CH⁶⁺ at a bond length of 4, 5fσ state: a lower bound for an excited state, by cutting at its nodes

An electron moves around two fixed nuclei on the z axis: A, of charge 6, at z = −2, and B, of charge 1, at z = 2. Its distances are a from A and b from B. In atomic units, without the constant Coulomb energy between A and B,
  H = −∇²/2 + V, with V = −6/a − 1/b.
Use the prolate spheroidal coordinates λ = (a + b)/4 and μ = (a − b)/4, and let p = λ² − μ², so that λ ≥ 1, −1 ≤ μ ≤ 1 and V = 5μ/(2p) − 7λ/(2p). The eigenfunctions with angular momentum 0 about the axis can be taken to be a function of λ times a function of μ. E is the energy of the one with one node in λ and three nodes in μ, named here by its united-atom limit. Numerically, E ≈ −1.06432 (computed). The task is to prove E ≥ −1.067 without a basis set.

On functions of λ and μ, 8p(H + 1.067) acts as the sum of
  L = −(λ² − 1)∂²/∂λ² − 2λ∂/∂λ + 8.536λ² − 28λ and
  M = −(1 − μ²)∂²/∂μ² + 2μ∂/∂μ + 20μ − 8.536μ².
Let F be L's eigenvalue with one node, and G be M's with three nodes. If −1.067 is replaced by a higher energy, F + G falls, because p > 0, and it vanishes at E. So the claim is that F + G ≥ 0. Numerically F ≈ −11.9421 and G ≈ 11.9957, so the two lower bounds can afford to lose 0.0536 between them.

To bound an eigenvalue with n nodes, cut the range at any n points. Vanishing there is n conditions, so by the min–max principle the eigenvalue is at least the lowest of the pieces' own lowest eigenvalues, for functions that vanish at the cuts. Nothing is lost if the cuts are at the true nodes. By Barta's inequality, a piece's lowest eigenvalue is at least the infimum of w = Lφ/φ, or Mφ/φ, for any smooth φ that is positive inside it. Take φ to be exp(−S) times a factor that vanishes at the cuts, with separate coefficients in S on each piece. Each round works on one variable, and first tries moving its cuts, if any are free to move. If there are none, or that wins back too little of the loss, it adds a term instead. The terms to try are drawn at random from a short list, with some constants sized from the computed mean of λ on its outermost piece. They are judged by the total over the pieces, since moving the cuts can share out a gain. Optimized values are only computed. The losses come from the printed numbers, as does the final percentage, which is rounded up.

A hydrogen-like 5f orbital with this energy has its radial node at r ≈ 2.74. At that distance from the axis in the midplane, λ = √(1 + 0.25r²), so first cut at λ = 1.7.
On 1 ≤ λ ≤ 1.7, with φ = (1.7 − λ) exp(−αλ),
  w = −α²(λ² − 1) + (2α − 28)λ + 8.536λ² − 2α(λ² − 1)/(1.7 − λ) + 2λ/(1.7 − λ).
The best choice is α ≈ 0.530, for which inf w ≈ −16.3.
On λ ≥ 1.7, with φ = (λ − 1.7) exp(−αλ),
  w = −α²(λ² − 1) + (2α − 28)λ + 8.536λ² + 2α(λ² − 1)/(λ − 1.7) − 2λ/(λ − 1.7).
The best choice is α ≈ 1.78, for which inf w ≈ −7.3.

First cut μ at the nodes of the united atom's spherical harmonic, μ = −0.77, 0 and 0.77.
On −1 ≤ μ ≤ −0.77, with φ = (−0.77 − μ) exp(−αμ),
  w = −α²(1 − μ²) + (20 − 2α)μ − 8.536μ² − 2α(1 − μ²)/(−0.77 − μ) − 2μ/(−0.77 − μ).
The best choice is α ≈ 1.89, for which inf w ≈ −16.1.
On −0.77 ≤ μ ≤ 0, with φ = −μ(0.77 + μ) exp(−αμ),
  w = −α²(1 − μ²) + (20 − 2α)μ − 8.536μ² + (−2 + 1.54μ + 6μ²)/(μ(0.77 + μ)) − 2α(1 − μ²)(−0.77 − 2μ)/(μ(0.77 + μ)).
The best choice is α ≈ 1.298, for which inf w ≈ −0.10.
On 0 ≤ μ ≤ 0.77, with φ = μ(0.77 − μ) exp(−αμ),
  w = −α²(1 − μ²) + (20 − 2α)μ − 8.536μ² − (−2 − 1.54μ + 6μ²)/(μ(0.77 − μ)) + 2α(1 − μ²)(0.77 − 2μ)/(μ(0.77 − μ)).
The best choice is α ≈ −0.593, for which inf w ≈ 17.6.
On 0.77 ≤ μ ≤ 1, with φ = (μ − 0.77) exp(−αμ),
  w = −α²(1 − μ²) + (20 − 2α)μ − 8.536μ² + 2α(1 − μ²)/(μ − 0.77) + 2μ/(μ − 0.77).
The best choice is α ≈ −1.43, for which inf w ≈ 22.8.

Round 1. The bounds lose 4.4 on F and 28 on G, so work on G. The lowest piece is −1 ≤ μ ≤ −0.77. A piece's level rises as it shrinks, so adjust the cuts numerically, towards equal bounds. Rounded, the new cuts are at μ = −0.9285, −0.6071 and 0.0227, and inf w on the pieces is 11.36, 11.36, 11.35 and 11.36.

Round 2. The bounds lose 4.4 on F and 0.65 on G, so work on F. The lowest piece is 1 ≤ λ ≤ 1.7. A piece's level rises as it shrinks, so adjust the cut numerically, towards equal bounds. Rounded, the new cut is at λ = 1.41, and inf w on the pieces is −12.70 and −12.88.

Round 3. The bounds lose 0.94 on F and 0.65 on G, so work on F. An attempt to move the cut gains little. The piece whose bound is furthest below its own computed level is λ ≥ 1.41, where the best S is about 1.87λ, for which w is −10.53, −12.83, −6.80 and 39.79 at λ = 1.7, 2.1, 3.2 and 5.3. Try another term in S:
  term | inf w on each piece
  1/(1 + λ) | −12.46, −11.45
  λ² | −12.50, −12.88
  λ³ | −12.52, −12.88
  1/(3 + λ) | −12.48, −11.59
  ln(λ) | −12.47, −11.44
On the unbounded piece, λ² or λ³ would send w to −∞, so neither is ever used there, and the last entry in such a row is just the old bound.
Keep ln(λ), whose unrounded total is as high as any, so that S = αλ + β ln(λ).

Round 4. The bounds lose 0.53 on F and 0.65 on G, so work on G. An attempt to move the cuts gains little. The piece whose bound is furthest below its own computed level is −0.6071 ≤ μ ≤ 0.0227, where the best S is about 1.05μ, for which w is 75.50, 13.55, 11.50, 14.50 and 28.91 at μ = −0.58, −0.44, −0.29, −0.15 and −0.03. Try another term in S:
  term | inf w on each piece
  μ³ | 11.64, 11.71, 13.68, 11.42
  ln(2 − μ) | 11.65, 11.79, 12.52, 11.42
  μ² | 11.64, 11.76, 12.76, 11.46
  ln(1 + μ²) | 11.51, 11.72, 12.41, 11.66
Keep μ³, which has the highest total, so that S = αμ + βμ³.

Round 5. The bounds lose 0.53 on F and 0.58 on G, so work on G. The lowest piece is 0.0227 ≤ μ ≤ 1. A piece's level rises as it shrinks, so adjust the cuts numerically, towards equal bounds. Rounded, the new cuts are at μ = −0.9287, −0.6078 and 0.062, and inf w on the pieces is 11.752, 11.729, 11.743 and 11.741.

Round 6. The bounds lose 0.53 on F and 0.27 on G, so work on F. The lowest piece is 1 ≤ λ ≤ 1.41. A piece's level rises as it shrinks, so adjust the cut numerically, towards equal bounds. Rounded, the new cut is at λ = 1.3875, and inf w on the pieces is −12.018 and −12.016.

Round 7. The bounds lose 0.076 on F and 0.27 on G, so work on G. An attempt to move the cuts gains little. The piece whose bound is furthest below its own computed level is 0.062 ≤ μ ≤ 1, where the best S is about 0.807μ + 0.04μ³, for which w is 48.50, 12.97, 11.74, 11.89 and 11.90 at μ = 0.1, 0.3, 0.5, 0.7 and 0.9. Try another term in S:
  term | inf w on each piece
  1/(2 + μ) | 11.774, 11.840, 11.744, 12.014
  ln(2 + μ) | 11.774, 11.831, 11.743, 12.008
  μ⁴ | 11.775, 11.849, 11.785, 11.928
Keep 1/(2 + μ), which has the highest total, so that S = αμ + βμ³ + γ/(2 + μ).

Round 8. The bounds lose 0.076 on F and 0.25 on G, so work on G. The lowest piece is −0.6078 ≤ μ ≤ 0.062. A piece's level rises as it shrinks, so adjust the cuts numerically, towards equal bounds. Rounded, the new cuts are at μ = −0.92902, −0.60941 and 0.05397, and inf w on the pieces is 11.955, 11.957, 11.956 and 11.956.

Round 9. The bounds lose 0.076 on F and 0.041 on G, so work on F. An attempt to move the cut gains little. The piece whose bound is furthest below its own computed level is λ ≥ 1.3875, where the best S is about 2.6385λ − 1.58 ln(λ), for which w is −11.731, −11.772, −11.985, −11.388 and −0.975 at λ = 1.4, 1.6, 2.1, 3.1 and 5.3. Try another term in S:
  term | inf w on each piece
  λ³ | −12.012, −12.016
  1/λ | −12.010, −11.882
  ln(1 + λ) | −12.011, −11.880
  1/(3 + λ) | −12.011, −11.877
  1/(1 + λ) | −12.011, −11.988
Keep 1/(3 + λ), which has the highest total, so that S = αλ + β ln(λ) + γ/(3 + λ).

Round 10. The bounds lose 0.069 on F and 0.041 on G, so work on F. The lowest piece is 1 ≤ λ ≤ 1.3875. A piece's level rises as it shrinks, so adjust the cut numerically, towards equal bounds. Rounded, the new cut is at λ = 1.38433, and inf w on the pieces is −11.9431 and −11.9430.

The bounds are now about −11.9431 and 11.9546, whose sum is safely positive. So it is enough to prove F ≥ −11.95 and G ≥ 11.95. On each piece, try subsets of the terms, and keep the fewest that leave room for rounding. Round their coefficients one at a time, optimizing the rest again. With these rounded coefficients, each piece's inequality is one for a polynomial on an interval, and is proved by Bernstein subdivision:
  1 ≤ λ ≤ 1.38433: φ = (1.38433 − λ) exp(−S) with S = 2.919λ − 0.51 ln(λ) + 20/(3 + λ) gives w ≥ −11.95
  λ ≥ 1.38433: φ = (λ − 1.38433) exp(−S) with S = 2.794λ − 0.768 ln(λ) + 14/(3 + λ) gives w ≥ −11.95
  −1 ≤ μ ≤ −0.92902: φ = (−0.92902 − μ) exp(−S) with S = 9.738μ − 5.86μ³ − 14/(2 + μ) gives w ≥ 11.95
  −0.92902 ≤ μ ≤ −0.60941: φ = (0.92902 + μ)(−0.60941 − μ) exp(−S) with S = 3.57μ − 0.97μ³ − 3/(2 + μ) gives w ≥ 11.95
  −0.60941 ≤ μ ≤ 0.05397: φ = (0.05397 − μ)(0.60941 + μ) exp(−S) with S = 1.31μ − 1.25μ³ gives w ≥ 11.95
  0.05397 ≤ μ ≤ 1: φ = (μ − 0.05397) exp(−S) with S = 2.42μ − 0.17μ³ + 10/(2 + μ) gives w ≥ 11.95
Hence F + G ≥ 0, and E ≥ −1.067, which is within 0.26% of the computed E.